Cluster expansion of a lattice gas on the square lattice: how to share the energy among clusters

The infinite square lattice consists of the integer points (x, y), with metric R² = x² + y². Each site has an occupation n = 0 or 1, and H = Σ V nᵢnⱼ + Σ W nᵢnⱼnₖ − Σ μ nᵢ, counting each pair once, with couplings labelled by symmetry class. W acts on every image of the right triangle (0,0), (1,0), (0,1) (4 per site).

class | R² | example | pairs per site
1 | 1 | (0,0) to (1,0) | 2
3 | 4 | (0,0) to (2,0) | 2

Bound the ground-state energy per site, E₀, for (V₁, V₃, W, μ) = (8, 5, 2, 27), (6, 3, 2, 19) and (6, 1, 1, 27).

With spatial averages θ = ⟨n⟩, P = ⟨nᵢnⱼ⟩ and T = ⟨nᵢnⱼnₖ⟩, the energy per site is E = 2V₁P₁ + 2V₃P₃ + 4WT − μθ. If a cluster's energy ε averages to E over its symmetry images, then E₀ ≥ min ε. Equal shares divide each coefficient by the number of such terms in the cluster. Optimized shares, from a linear program, move weight between terms that are congruent under the lattice's symmetries. Consistent marginals also allow differences of congruent products that are not in H, which average to zero too. Every bound is checked exactly on all states. The clusters need not be nested, and a site's letter also stands for its value.

sites | cluster | terms in θ, P₁, P₃, T | states up to symmetry
5 | a (0,−1), b (−1,0), c (0,0), d (1,0), e (0,1) | 5, 4, 2, 4 | 12
6 | a (0,0), b (1,0), c (2,0), d (0,1), e (1,1), f (2,1) | 6, 7, 2, 8 | 24
9 | a (0,0), b (1,0), c (2,0), d (0,1), e (1,1), f (2,1), g (0,2), k (1,2), l (2,2) | 9, 12, 6, 16 | 102
10 | a (−1,0), b (0,0), c (1,0), d (2,0), e (3,0), f (−1,1), g (0,1), k (1,1), l (2,1), m (3,1) | 10, 13, 6, 16 | 288
12 | a (0,−1), b (1,−1), c (−1,0), d (0,0), e (1,0), f (2,0), g (−1,1), k (0,1), l (1,1), m (2,1), o (0,2), p (1,2) | 12, 16, 8, 24 | 570

The 6-site cluster can be checked by hand. The table below lists its states up to symmetry, with their sums of the terms in θ, P₁, P₃, T, and their energies.
For (8, 5, 2, 27), equal shares for (θ, P₁, P₃, T) are (−9/2, 16/7, 5, 1), which gives ε₁ ≥ −157/14. Adding (27/14)(ab + bc + de + ef) − (18/7)(ad + cf) − (18/7)be, which averages to 0, gives ε₁′ ≥ −65/7.
For (6, 3, 2, 19), equal shares are (−19/6, 12/7, 3, 1), which gives ε₂ ≥ −109/14. Adding (9/7)(ab + bc + de + ef) − (137/84)(ad + cf) − (79/42)be, which averages to 0, gives ε₂′ ≥ −13/2.
For (6, 1, 1, 27), equal shares are (−9/2, 12/7, 1, 1/2), which gives ε₃ ≥ −183/14. Adding (17/42)(abd + ade + bcf + cef) − (17/42)(abe + bce + bde + bef), which averages to 0, gives ε₃′ ≥ −38/3.

abcdef | sums of its terms | 14ε₁ | 14ε₁′ | 42ε₂ | 12ε₂′ | 14ε₃ | 42ε₃′
000000 | 0, 0, 0, 0 | 0 | 0 | 0 | 0 | 0 | 0
000001 | 1, 0, 0, 0 | −63 | −63 | −133 | −38 | −63 | −189
000010 | 1, 0, 0, 0 | −63 | −63 | −133 | −38 | −63 | −189
000011 | 2, 1, 0, 0 | −94 | −67 | −194 | −40 | −102 | −306
000101 | 2, 0, 1, 0 | −56 | −56 | −140 | −40 | −112 | −336
000111 | 3, 2, 1, 0 | −55 | −1 | −129 | −6 | −127 | −381
001001 | 2, 1, 0, 0 | −94 | −130 | −194 | −75 | −102 | −306
001010 | 2, 0, 0, 0 | −126 | −126 | −266 | −76 | −126 | −378
001011 | 3, 2, 0, 1 | −111 | −120 | −213 | −65 | −134 | −385
001100 | 2, 0, 0, 0 | −126 | −126 | −266 | −76 | −126 | −378
001101 | 3, 1, 1, 0 | −87 | −123 | −201 | −77 | −151 | −453
001110 | 3, 1, 0, 0 | −157 | −130 | −327 | −78 | −165 | −495
001111 | 4, 3, 1, 1 | −72 | −54 | −148 | −31 | −159 | −460
010010 | 2, 1, 0, 0 | −94 | −130 | −194 | −78 | −102 | −306
010011 | 3, 2, 0, 1 | −111 | −120 | −213 | −68 | −134 | −419
010101 | 3, 0, 1, 0 | −119 | −119 | −273 | −78 | −175 | −525
010111 | 4, 3, 1, 2 | −58 | −40 | −106 | −22 | −152 | −490
011011 | 4, 4, 0, 4 | −68 | −86 | −76 | −33 | −128 | −384
011101 | 4, 2, 1, 1 | −104 | −113 | −220 | −67 | −183 | −532
011110 | 4, 3, 0, 2 | −128 | −110 | −232 | −58 | −166 | −532
011111 | 5, 5, 1, 5 | −15 | −6 | 31 | 13 | −146 | −455
101101 | 4, 2, 2, 0 | −48 | −120 | −136 | −78 | −176 | −528
101111 | 5, 4, 2, 2 | −19 | −37 | −41 | −20 | −177 | −497
111111 | 6, 7, 2, 8 | 98 | 98 | 294 | 84 | −126 | −378

For (8, 5, 2, 27), take particles only at (0,0), (2,0), (1,1), (1,2), with periods (3,0), (0,3) (9-site 3×3 cell). Its moments (θ, P₁, P₃, T) are (4/9, 1/9, 1/9, 0), so E₀ ≤ −82/9. The table gives a lowest state of each cluster under equal shares, and its lower bounds. Gaps, in brackets, are relative to the ordering energy (a uniformly random configuration’s energy minus this one’s), −6 + 82/9 = 28/9. An entry “same” repeats the bound to its left.

sites | lowest state | equal | optimized | marginals
5 | 11011 | −58/5 (80%) | −46/5 (2.9%) | same
6 | 001110 | −157/14 (68%) | −65/7 (5.6%) | same
9 | 001001110 | −28/3 (7.1%) | −82/9 | same
10 | 0011011001 | −287/26 (62%) | −65/7 (5.6%) | same
12 | 111001100111 | −14 (157%) | −119/13 (1.4%) | −82/9

So E₀ = −82/9. On 5 sites equal shares pick 11011, which, averaged over the cluster's symmetries, gives ⟨c⟩ = 0 but ⟨a⟩ = 1, although these are congruent. On 12 sites optimized shares still allow 000011010010 (4/13), 000110100100 (4/13), 010100100101 (4/13) and 111001100111 (1/13), which give ⟨al⟩ = 3/13 but ⟨af⟩ = 2/13.

For (6, 3, 2, 19), take particles only where x + y ≡ 0 mod 2 (2-site √2×√2 cell). Its moments are (1/2, 0, 1/2, 0), so E₀ ≤ −13/2. Gaps, in brackets, are relative to the ordering energy, −4 + 13/2 = 5/2. Consistent marginals gain nothing over optimized shares on these clusters.

sites | lowest state | equal | optimized
5 | 11011 | −46/5 (108%) | −46/7 (2.9%)
6 | 001110 | −109/14 (51%) | −13/2
9 | 010101101 | −59/9 (2.2%) | −13/2
10 | 0011011001 | −199/26 (46%) | −13/2
12 | 111001100111 | −29/3 (127%) | −13/2

So E₀ = −13/2.

For (6, 1, 1, 27), take vacancies only where x − y ≡ 0 mod 3 (3-site cell). Its moments are (2/3, 1/3, 1/3, 1/6), so E₀ ≤ −38/3. Gaps, in brackets, are relative to the ordering energy, −19/2 + 38/3 = 19/6. Consistent marginals gain nothing over optimized shares on these clusters.

sites | lowest state | equal | optimized
5 | 11011 | −98/5 (219%) | −90/7 (6.0%)
6 | 011101 | −183/14 (13%) | −38/3
9 | 101010101 | −41/3 (32%) | −38/3
10 | 1010111011 | −891/65 (33%) | −38/3
12 | 111001100111 | −15 (74%) | −38/3

So E₀ = −38/3.

The linear programs for the two largest clusters took 0.1 s on 10 sites and 0.2 s on 12 sites.